Weighted clusters for a compass-type model on the square lattice with third-neighbour bonds, K = (−1, −0.5)

Spins 1/2 with Pauli matrices σ = (X, Y, Z) sit on the infinite square lattice with third-neighbour bonds. Its 2D cell has one site (A), and A(1,0) is A shifted by (1,0) cells. Each cell's four bonds form two symmetry classes:
class 1, K₁ = −1: x-bonds A–A(1,0), A–A(0,1) (first neighbours, making a connected net)
class 2, K₂ = −0.5: y-bonds A–A(2,0), A–A(0,2) (third neighbours, making separate nets)
H = Σ K σᵞᵢσᵞⱼ counts each bond once. Here γ is the bond's own axis. Bound the ground-state energy per site, e.

Bounds are rounded outwards (lower ones down, upper ones up). Gaps and percentages come from the printed numbers.

Let k₁, k₂ be the means of ⟨σᵞσᵞ⟩ over each class. Then e = −2k₁ − k₂. A site's half of its bonds splits by axis into anticommuting sums, with norms (2, 1) at A. Their squares add, so e ≥ −√(2² + 1²) ≥ −2.2361.

Any state bounds e from above. These repeat a unit along the given cell vectors, perhaps with commuting or disjoint gates on top, so that interval arithmetic can evaluate them on the infinite lattice.
optimized unit | repeated by | e ≤
one unentangled spin | (1,0) (0,1) | −2 + 10⁻⁶
one spin with 4 commuting gates exp(−iθSᶻSᶻ), one a bond, in local axes | (1,0) (0,1) | −2.0310
one 16-site cluster | (4,0) (1,4) | −2.0157
one 16-site cluster joined by four 4-site gates | (4,0) (1,4) | −2.0196

For Anderson's cluster bound, spread one cell's total couplings, −2 for k₁ and −1 for k₂, over the matching terms in a cluster, to make an operator W. Averaged over its symmetry copies, ⟨W⟩ = e in the ground state, so e ≥ λ for its lowest eigenvalue λ. The weights can be tuned, and other terms added with weights that cancel over equivalent places, since neither changes that average. These are six of 50 clusters tried with tuned weights, each the best trade-off of bound and simplicity in its size range, except IV, picked as a weaker contrast:
I, a triangle with two of its 16 neighbours: A, A(1,0), A(−1,0), A(2,0), A(−2,0)
II, a triangle with four of its 16 neighbours: A, A(1,0), A(−1,0), A(2,0), A(−2,0), A(3,0), A(−3,0)
III, a class-2 bond with five of its 13 neighbours and two further sites: A, A(2,0), A(1,0), A(−1,0), A(3,0), A(−2,0), A(4,0), A(1,2), A(1,−2)
IV, A with four of its eight neighbours and four further sites: A, A(1,0), A(−1,0), A(0,1), A(0,−1), A(1,1), A(1,−1), A(−1,1), A(−1,−1)
V, a class-1 bond with eight of its twelve neighbours: A, A(1,0), A(−1,0), A(2,0), A(−2,0), A(3,0), A(0,2), A(0,−2), A(1,2), A(1,−2)
VI, a class-2 bond with nine of its 13 neighbours and two further sites: A, A(2,0), A(1,0), A(−1,0), A(3,0), A(−2,0), A(4,0), A(1,2), A(1,−2), A(0,2), A(0,−2), A(2,2), A(2,−2)

The table has certified lower bounds on e, with the number of free weights in brackets. The gap is from a row's best bound to the best trial state's energy, relative to that energy's magnitude, 2.0310.
cluster | sites | bonds by class | equal weights | tuned weights | added pair terms | added four-site terms | gap | seconds
I | 5 | 4+3 | −2.1107 | −2.1076 (2) | −2.0796 (6) | −2.0771 (12) | 2.3% | <0.1
II | 7 | 6+5 | −2.0902 | −2.0744 (4) | −2.0699 (18) | −2.0697 (162) | 1.9% | 0.6
III | 9 | 6+7 | −2.1099 | −2.0634 (5) | −2.0402 (24) | not run | 0.45% | 1
IV | 9 | 12+6 | −2.1208 | −2.0884 (2) | −2.0676 (9) | −2.0667 (81) | 1.8% | 1
V | 10 | 7+8 | −2.0746 | −2.0465 (5) | −2.0396 (27) | not run | 0.42% | 1
VI | 13 | 10+13 | −2.0670 | −2.0391 (8) | −2.0334 (54) | not run | 0.12% | 46
On VI, tuned weights close 78% of the gap from −2.0670 and added pair terms 16%.

Number the sites of V from 1 to 10. Each row's terms share its weight evenly.
for | terms | equal weight | mean in a ground state of that W | tuned weight
k₁ | 1–2 | −2/7 | 0.912 | −1.3
k₁ | 1–3, 2–4 | −4/7 | 0.941 | −0.4
k₁ | 3–5, 4–6 | −4/7 | 0.976 | −0.1
k₁ | 7–9, 8–10 | −4/7 | 0.969 | −0.2
k₂ | 1–4, 2–3 | −0.25 | 0.135 | −0.3
k₂ | 1–5, 2–6 | −0.25 | 0.171 | −0.2
k₂ | 1–7, 1–8, 2–9, 2–10 | −0.5 | 0.177 | −0.5
Equal weights let k₁ be 0.912 on 1–2 but 0.976 on the equivalent 3–5. Tuning gives these two terms the weights −1.3 and −0.050, and both means become 0.965 in a mixture of the tuned W's lowest states. With these rounded weights, interval Cholesky factorization proves W ≥ −2.0470, so e ≥ −2.0470. The table's −2.0465 comes from a separate certificate, with the weights tuned to seven decimals.

That optimum still tells apart operators that the lattice makes equivalent. Added terms equalize the set below, the best of up to four tried, using two of the 22 further free weights.
added terms | mean beforehand | weight
X₁X₄, X₂X₃ | 0.973 | 0.7
X₂X₆, X₁X₅ | 0.956 | −0.3
X₁X₇, X₂X₉, X₁X₈, X₂X₁₀ | 0.000 | −0.4
The seven earlier weights are now −1.2, −1.1, 0.2, 0.1, −0.4, −0.2, −0.4. With this rounding, W ≥ −2.0404, so e ≥ −2.0404, a gain of 0.0066. The table's −2.0396 comes from a separate certificate, with all 27 free weights tuned to seven decimals.

The best lower bound is the table's entry for VI with added pair terms, whose certificate isn't printed. So −2.0334 ≤ e ≤ −2.0310, which is 0.0310 to 0.0334 below the unentangled state's −2. Diagonalizing 16 sites with periods (3,2) (2,−4) gives an uncertified −2.0354, which the lower bound rules out for the infinite lattice.
uncertified mean | optimum of cluster VI | best trial state | difference × coefficient in e
k₁ | 0.9809 | 0.9847 | −0.0076
k₂ | 0.0716 | 0.0618 | 0.0098
The last column adds up to 0.0022, which differs from cluster VI's gap of 0.0024 owing to rounding.

Retuning cluster V, without added terms, at other values of K₂ gives these bounds, beside its uncertified means:
K₂ | e ≥ | k₁ | k₂
−1.1 | −2.5255 | 0.43 | 0.76
−0.9 | −2.2652 | 0.67 | 0.52
−0.7 | −2.1166 | 0.88 | 0.25
−0.3 | −2.0139 | 0.99 | 0.05
−0.1 | −2.0014 | 1.00 | 0.01
0.3 | −2.0139 | 0.99 | −0.05
Used as a trial state at another K₂, the original ground state has energy e + (2k₂)(K₂ + 0.5), which can't be below that row's bound. Since e ≤ −2.0310, K₂ = −0.3 gives k₂ ≥ (−2.0139 + 2.0310)/0.4 ≥ 0.042 and K₂ = −0.7 gives k₂ ≤ (−2.1166 + 2.0310)/(−0.4) ≤ 0.214.